Moment hierarchy for the spin-1/2 Heisenberg model on the triangle-decorated honeycomb lattice, J = (1, 1)

Spins 1/2 sit on the infinite honeycomb lattice with an extra site joined to both ends of every bond. Its 2D cell has five sites (A1, A2, B1 to B3), and A2(−1,0) is A2 shifted by (−1,0) cells. Each cell's nine bonds form two symmetry classes:
class 1, J₁ = 1: A1–A2, A1–A2(−1,0), A1–A2(0,−1) (original bonds, making a connected net)
class 2, J₂ = 1: A1–B1(0,−1), A1–B2, A1–B3(−1,0), A2–B1, A2–B2, A2–B3 (making a connected net)
H = Σ J Sᵢ·Sⱼ counts each bond once, with ħ = 1. Bound the ground-state energy per site, e.

Bounds and proved ranges are rounded outwards (lower ends down, upper ends up), and a tiny safety margin can shift even round values. Gaps and percentages come from the printed numbers.

Let c₁, c₂ be the means of ⟨S·S⟩ over each class. Then e = 0.6 c₁ + 1.2 c₂. Adding angular momenta shows c₁ + 2c₂ ≥ −3/4 on a triangle (A1, A2, B2). Multiplying by 0.6 gives e ≥ −0.4500.

Any state bounds e from above. These repeat a unit along the given cell vectors, perhaps with commuting or disjoint gates on top, so that interval arithmetic can evaluate them on the infinite lattice.
optimized unit | repeated by | e ≤
five unentangled spins | (1,0) (0,1) | −0.225 + 10⁻⁶
five spins with 9 commuting gates exp(−iθSᶻSᶻ), one a bond, in local axes | (1,0) (0,1) | −0.3567
one 15-site cluster | (1,1) (1,−2) | −0.3839
one 15-site cluster joined by three 4-site gates | (1,1) (1,−2) | −0.3944

The matrix ⟨P†Q⟩ over any list of operators is positive semidefinite in every state. A ground state averaged over symmetries keeps its energy, so entries can be equated under translations and 12 point operations, and many vanish or coincide by spin symmetries and time reversal. Optimizing over the remaining entries, or moments, is a semidefinite program, whose dual certificate is verified in interval arithmetic. Lists are centred on A1 and B1, with 1 included, and reach is the sum of an operator's sites' distances from the centre, in bonds. For example, with A1, A2, B2 as sites 0 to 2, the matrix's real part, summed over components, includes
P \ Q | S₀ | S₁ | S₂ | iS₀×S₁ | iS₀×S₂
S₀ | 3/4 | c₁ | c₂ | −c₁ | −c₂
S₁ | c₁ | 3/4 | c₂ | c₁ | 0
S₂ | c₂ | c₂ | 3/4 | 0 | c₂
iS₀×S₁ | −c₁ | c₁ | 0 | 3/8 − (1/2)c₁ | (1/2)c₂
iS₀×S₂ | −c₂ | 0 | c₂ | (1/2)c₂ | 3/8 − (1/2)c₂

rung | operators added (how many at each centre) | moments | e ≥ | relative gap to −0.3944 | uncertified c₁, c₂ | seconds
1 | Sᵢ to reach 1 (7+3) | 5 | −0.6751 | 71% | −0.37, −0.38 | <0.1
2 | Sᵢ to reach 4 (67+51) | 69 | −0.6751 | 71% | −0.37, −0.38 | <0.1
3 | Sᵢ·Sⱼ on bonds to reach 6 (63+41) | 158 | −0.4501 | 14% | −0.16, −0.29 | 0.1
4 | Sᵢ×Sⱼ on bonds to reach 6 (63+41) | 336 | −0.4501 | 14% | −0.10, −0.33 | 0.4
5 | rank-2 SᵢSⱼ on bonds to reach 6 (63+41) | 336 | −0.4501 | 14% | −0.10, −0.33 | 0.5
6 | products of spins two steps apart to reach 3 (108+48) | 972 | −0.4291 | 8.8% | −0.05, −0.33 | 2
7 | three-spin products to reach 3 (108+36) | 1354 | −0.4107 | 4.1% | −0.02, −0.33 | 4
8 | products of spins two steps apart to reach 5 (315+180); three-spin products to reach 5 (228+116) | 4423 | −0.4093 | 3.8% | −0.02, −0.33 | 50
Rank 2 is the symmetric traceless part of the tensor product, and pairs two steps apart get all three products. Three-spin products live on connected triples, as Sᵢ(Sⱼ·Sₖ) and Sᵢ·(Sⱼ×Sₖ). The levels of a six-arm star require 3c₁ + 3c₂ ≥ −2, but rungs 1 and 2 have −2.25 and −2.25. Rung 3 has −1.35.

Starting from rung 7's −0.4107, each group of operators is either dropped or extended by one shell, and the extensions' gains were used to choose rung 8:
operators | e ≥ if dropped | next reach (how many) | moments | e ≥ if extended
Sᵢ | −0.4115 | 5 (103+83) | 1649 | −0.4107
Sᵢ·Sⱼ on bonds | −0.4116 | 7 (93+69) | 1485 | −0.4106
Sᵢ×Sⱼ on bonds | −0.4116 | 7 (93+69) | 1616 | −0.4106
rank-2 SᵢSⱼ on bonds | −0.4107 | 7 (93+69) | 1747 | −0.4107
products of spins two steps apart | −0.4130 | 4 (225+120) | 2050 | −0.4100
three-spin products | −0.4291 | 4 (156+68) | 1986 | −0.4101
Dropping three-spin products costs most, 0.0184 or 113% of that rung's gap. Adding Sᵢ·Sⱼ on bonds gained 0.225 at first, but only 0.0009 of that is lost by dropping them now.

Rung 8 raises the −0.4500 worked out above to −0.4093, with a separate certificate that isn't printed. So −0.4093 ≤ e ≤ −0.3944, which is 0.1694 to 0.1843 below the unentangled state's −0.225. Diagonalizing 20 sites with periods (2,−2) (1,1) gives an uncertified −0.4013. Minimizing and maximizing a mean under rung 7 and e ≤ −0.3944 bounds it too.
symmetry-averaged mean | rung 8, uncertified | best trial state | proved range
c₁ | −0.017 | 0.046 | −0.188 to 0.117
c₂ | −0.333 | −0.352 | −0.387 to −0.234
S·S on A1–B1 (2 steps) | −0.013 | not run | −0.122 to 0.136
S·S on A1–A1(1,0) (2 steps) | 0.024 | not run | −0.123 to 0.159
S·S on A1–B1(1,−1) (3 steps) | −0.041 | not run | −0.220 to 0.216
S·S on A1–A2(1,−1) (3 steps) | 0.012 | not run | ≥ −0.290
S·S on A1–B1(−1,1) (4 steps) | −0.034 | not run | not run

At other values of the spin S, rung 7 and a state with commuting gates, its repeating unit and angles chosen afresh for each row, give these bounds, beside the rung's uncertified means, all divided by S²:
S | e/S² ≥ | e/S² ≤ | relative gap | c₁ | c₂ | S·S on A1–B1
1 | −1.3037 | −1.1198 | 16% | −0.32 | −0.93 | 0.24
3/2 | −1.1648 | −1.0436 | 12% | −0.38 | −0.78 | 0.28
2 | −1.0959 | −1.0068 | 8.8% | −0.41 | −0.71 | 0.29
5/2 | −1.0550 | −0.9850 | 7.1% | −0.43 | −0.66 | 0.30
3 | −1.0281 | −0.9706 | 5.9% | −0.45 | −0.63 | 0.31